The Neumann gap of a polyomino of 21 squares

· · A B · ·
· · C D E ·
F G H I · ·
J K L M N O
P Q R S T U

With ∂ψ/∂n = 0 on the boundary of these 21 unit squares, the continuum −∇² has λ₁ = 0. Bound λ₂. How good are the upper bounds from its area and moments?

Bounds are rounded outwards (lower ones down, upper ones up). Widths and ratios come from the printed bounds.

Let m be the mean of ψ on a square. Over adjacent pairs, Σ(m − m′)² ≤ ∫|∇ψ|², and the variance within the squares is at most ∫|∇ψ|²/π². Adding the variances between and within them gives 1/λ₂ ≤ 1/a + 1/π², where a is the gap of the squares' graph Laplacian.

Dropping BD, DI, FJ, GK, IM, PQ, QR, RS, ST and TU leaves a tree. Join every pair of squares by its path. By Cauchy–Schwarz, 21/a is at most the largest total length of the paths through one link.

link | smaller side | sizes | each side's summed distances to it | total length
HL | ABCDEFGHI | 9, 12 | 15, 24 | 9×12 + 12×15 + 9×24 = 504
LM | MNOSTU | 6, 15 | 9, 33 | 6×15 + 15×9 + 6×33 = 423
CH | ABCDE | 5, 16 | 6, 40 | 5×16 + 16×6 + 5×40 = 376
MN | NOTU | 4, 17 | 4, 49 | 4×17 + 17×4 + 4×49 = 332
KL | JKPQ | 4, 17 | 4, 40 | 4×17 + 17×4 + 4×40 = 296
NO | OU | 2, 19 | 1, 67 | 2×19 + 19×1 + 2×67 = 191
AC | AB | 2, 19 | 1, 59 | 2×19 + 19×1 + 2×59 = 175
CD | DE | 2, 19 | 1, 59 | 2×19 + 19×1 + 2×59 = 175
JK | JP | 2, 19 | 1, 58 | 2×19 + 19×1 + 2×58 = 173
GH | FG | 2, 19 | 1, 48 | 2×19 + 19×1 + 2×48 = 153
OU | U | 1, 20 | 0, 86 | 20 + 86 = 106
AB | B | 1, 20 | 0, 78 | 20 + 78 = 98
DE | E | 1, 20 | 0, 78 | 20 + 78 = 98
JP | P | 1, 20 | 0, 77 | 20 + 77 = 97
NT | T | 1, 20 | 0, 69 | 20 + 69 = 89
FG | F | 1, 20 | 0, 67 | 20 + 67 = 87
KQ | Q | 1, 20 | 0, 60 | 20 + 60 = 80
MS | S | 1, 20 | 0, 56 | 20 + 56 = 76
HI | I | 1, 20 | 0, 50 | 20 + 50 = 70
LR | R | 1, 20 | 0, 47 | 20 + 47 = 67

So a ≥ 1/24 and λ₂ ≥ 0.0414. The full Laplacian has the diagonal (2, 2, 3, 4, 1, 2, 3, 4, 3, 3, 4, 4, 4, 3, 2, 2, 3, 3, 3, 3, 2). With 0.219 taken off it, the pivots are 1.78, 1.22, 1.96, 1.87, 0.247, 1.78, 2.22, 1.89, −1.60, 2.10, 2.70, 3.91, 4.31, 2.55, 1.39, 1.17, 1.09, 1.41, 1.91, 1.65, 0.0081. Only I's is negative, so a > 0.219 and λ₂ ≥ 0.214. From above, try a bilinear ψ with these corner values:

  ·   · −18 −18 −18   ·   ·
  ·   · −16 −16 −16 −16   ·
 −4  −4  −8  −9 −12 −16   ·
 −3  −3  −3  −1   6  19  23
 −2  −1   1   6  13  20  23
 −1   0   3   8  15  21  23

Summed from A to U, ∫|∇ψ|² = (24 + 24 + 340 + 204 + 64 + 6 + 94 + 264 + 1138 + 16 + 64 + 264 + 588 + 732 + 76 + 12 + 52 + 174 + 318 + 268 + 40)/6 = 2381/3, ∫ψ² = (10416 + 10416 + 5572 + 6420 + 8128 + 444 + 772 + 1122 + 1120 + 190 + 112 + 150 + 1590 + 7926 + 16294 + 42 + 46 + 816 + 4128 + 10846 + 17050)/36 = 25900/9 and ∫ψ = 3/4. Without its mean, ψ gives λ₂ ≤ 0.276. On triangles of diameter h, Crouzeix–Raviart elements with Liu's correction, and conforming linear ones, give these lower and upper bounds:

h | edges | lower | upper | width/upper | time
1 | 138 | 0.232 | 0.279 | 17% | 10 ms
1/2 | 528 | 0.245 | 0.264 | 7.2% | 20 ms
1/4 | 2064 | 0.2509 | 0.2577 | 2.6% | 50 ms
1/8 | 8160 | 0.2529 | 0.2556 | 1.1% | 0.4 s (also bounding λ₃ to λ₆)

From the picture's lower left corner, the centroid is (121/42, 83/42), the variances of x and y are 4091/1764 and 3107/1764, and their covariance is 4/441. So x, less its mean, gives λ₂ ≤ 0.432, which is 1.7 times the table's 0.2556. The disc of equal area (Szegő–Weinberger) gives 1.8412²π/21 ≤ 0.508, or 2.0 times.